A moment bootstrap for the extended Hubbard model on the stacked kagome lattice at n = 3/2

Spin-½ electrons move on an infinite three-dimensional lattice with sites A, B and C in each cell. Each cell's bonds, with the far end's cell offset in brackets, are of two types:
  α: A–B, A–C, B–C, B–A(1,0,0), C–A(0,1,0), B–C(1,−1,0), with t = 1, V = 1
  β (between layers): A–A(0,0,1), B–B(0,0,1), C–C(0,0,1), with t = 0.5, V = 0.5
Each site has six bonds.

  H = Σ_bonds [−t T_ij + V n_i n_j] + Σ_sites U d_i,

with T_ij = Σ_σ (c†_iσ c_jσ + h.c.), n_i = n_i↑ + n_i↓ and d_i = n_i↑ n_i↓. Here U = 10. There are n = 3/2 electrons per site, or 9/2 per cell, and e is the ground-state energy per site. Which families of operators raise the lower bound on e most?

Bounds on e are rounded outwards (lower ones down, upper ones up), and a tiny safety margin can shift even round values. Gaps and percentages come from the rounded bounds.

For any operators O_a, the matrix ⟨O_a† O_b⟩ is positive semidefinite. The expectation values (moments) of a ground state averaged over the symmetries of H obey this. So the least energy of all symmetric moments that do, and that have the given density, is a lower bound, which a sum of squares certifies. Sites are named by position, so B100 is site B of cell (1,0,0). The equation of motion
  [c↑(A111), H] = −[c↑(B011) + c↑(C101) + c↑(B111) + c↑(C111)] − 0.5 [c↑(A110) + c↑(A112)] + 10 n↓(A111) c↑(A111) + [n(B011) + n(C101) + n(B111) + n(C111)] c↑(A111) + 0.5 [n(A110) + n(A112)] c↑(A111)
suggests which O to try.

Positive density matrices on single bonds, kept throughout, give e ≥ 7.4999. At that optimum the amplitudes g = ⟨c†_i↑ c_j↑⟩ around a site have Σg² = 6 × 0.250² ≈ 0.375, above Pauli's limit ⟨n↑⟩(1 − ⟨n↑⟩) = 0.750 × 0.250 ≈ 0.188. Operators are taken from windows: those of radius 0 and 1, counted in bonds, around the sites A010 B010 C010 A011 B011 C011 C100 A110 hold 8 and 30 sites. Taking as O every c_i and c†_i in the largest window gives 8.7062. That optimum has Σg² = 4 × 0.121² + 2 × 0.163² ≈ 0.112. The site is empty, spin up, spin down or doubly occupied with probabilities 0, 0.250, 0.250 and 0.500, for which Cauchy–Schwarz allows 0.250(√0 + √0.500)² ≈ 0.125. Adding b_iσ = (2n_i,−σ − 1)c_iσ gives 8.8317.

Upper bounds come from trial states. Uncorrelated sites, filled at random so as to minimize just the on-site terms, have energy 10.625. A Hartree–Fock state (local spins up to 0.24, a net spin of 0.02 per site) gives e ≤ 9.6209. Separate rods holding 16/27 of the bonds, in matrix-product states of bond dimension 50, give e ≤ 9.7184. A gap is the distance from a lower bound to 9.6209, relative to the energy 10.625 − 9.6209 = 1.0041 gained over the uncorrelated sites.

Each round now tries every remaining family and keeps the best. One-site operators fill the window of radius 1, and the others that of radius 0, which has 12 bonds. Here a pair i, j is a bond; a triple i, j, k is any three connected sites; l is two bonds from i; ñ_i = n_i − 1; S is the spin. Adjoints and all spin components are included. The 4-site ρ is the density matrix of the sites A000 B000 C000 A001. A ground state also has ⟨[H, O]⟩ = 0, which is tried for number-conserving O of low degree whose equation needs no new moments. Trials above a size limit were skipped. Each entry is the rise of the rounded lower bound, in percent of the distance 0.7892 from 8.8317 to the upper bound, and 0 stands for anything under 0.05.
family | new moments at first | round 1 | round 2 | round 3 | round 4 | round 5
{n_i, n_i², S_i, c†_i c_j} | 294 | 46.7 | 3.6 | 1.3 | 0.3 | not tried
{c_i c_i, c_i c_j} | 100 | 0 | 0 | 0 | 0 | 0.1
ñ_i c_j | 194 | 57.8 | kept | kept | kept | kept
S_i c_j | 232 | 15.2 | 8.3 | kept | kept | kept
c†_i c_j c_j | 195 | 0 | 0.7 | 0.6 | 0.7 | kept
S_i S_j | 42 | 0 | 0 | 0 | 0 | 0
S_i b_j | 232 | 12.9 | 4.7 | 0.7 | 0.7 | not tried
c_i c_j c_k | 400 | 0 | 0.1 | 0 | 0 | not tried
ñ_i c_l | 303 | 6.5 | 4.8 | 1.9 | kept | kept
S_i c_l | 357 | 0.5 | 0.1 | 0.3 | 0.6 | not tried
4-site ρ | 463 | 48.3 | 2.3 | 1.1 | 0.5 | not tried
⟨[H, O]⟩ = 0 | 0 | no equations | no equations | no equations | no equations | 0
Once ñ_i c_j is in, the gain from c†_i c_j c_j grows from 0% to 0.7%. Most of what 4-site ρ offered in round 1 is also supplied by ñ_i c_j. Most of what {n_i, n_i², S_i, c†_i c_j} offered in round 1 is also supplied by ñ_i c_j.

In the ladder each row adds to those above it. The last columns are some uncertified means at one optimum. Sums and limits use their unrounded values.
added | moments | largest matrix | seconds for this solve alone | lower bound | gap | T_ij on α | n_i n_j on α | T_ij on β | n_i n_j on β | S_i·S_j on α | Σg² | its Cauchy–Schwarz limit
bonds only | 18 | 4 | <0.1 | 7.4999 | 211% | 1.000 | 2.000 | 1.000 | 2.000 | 0.000 | 0.375 | 0.125
c_i | 48 | 30 | <0.1 | 8.7062 | 91% | 0.483 | 2.000 | 0.654 | 2.000 | 0.000 | 0.112 | 0.125
b_i | 113 | 60 | 0.1 | 8.8317 | 79% | 0.461 | 2.000 | 0.492 | 2.000 | −0.00001 | 0.083 | 0.125
ñ_i c_j | 307 | 84 | 0.4 | 9.2876 | 33% | 0.454 | 2.163 | 0.429 | 2.124 | −0.115 | 0.075 | 0.142
S_i c_j | 602 | 108 | 1 | 9.3534 | 27% | 0.442 | 2.171 | 0.453 | 2.150 | 0.003 | 0.075 | 0.149
ñ_i c_l | 1027 | 132 | 3 | 9.3687 | 25% | 0.444 | 2.176 | 0.450 | 2.171 | 0.005 | 0.075 | 0.148
c†_i c_j c_j | 1435 | 156 | 5 | 9.3745 | 25% | 0.448 | 2.180 | 0.453 | 2.180 | 0.004 | 0.076 | 0.149
{c_i c_i, c_i c_j} | 1518 | 156 | 7 | 9.3754 | 24% | 0.447 | 2.180 | 0.455 | 2.180 | 0.005 | 0.076 | 0.149

From the bound 9.3754 after round 5, leaving out ñ_i c_j costs 0.4072; c_i costs 0.1616; b_i costs 0.0584; S_i c_j costs 0.0381; ñ_i c_l costs 0.0167; c†_i c_j c_j costs 0.0067; {c_i c_i, c_i c_j} costs 0.0009.

The gap 0.2455 of the best bound splits among the terms of H by the difference of their uncertified means:
term | coefficient per site | mean in the bound | in the best trial state | part of the gap
d_i | 10 | 0.5046 | 0.5047 | 0.001
T_ij on α bonds | −2 | 0.4467 | 0.4311 | 0.031
n_i n_j on α bonds | 2 | 2.1800 | 2.2052 | 0.050
T_ij on β bonds | −0.5 | 0.4547 | 0.1933 | 0.131
n_i n_j on β bonds | 0.5 | 2.1799 | 2.2453 | 0.033

Result: 9.3754 ≤ e ≤ 9.6209, a gap of 24%.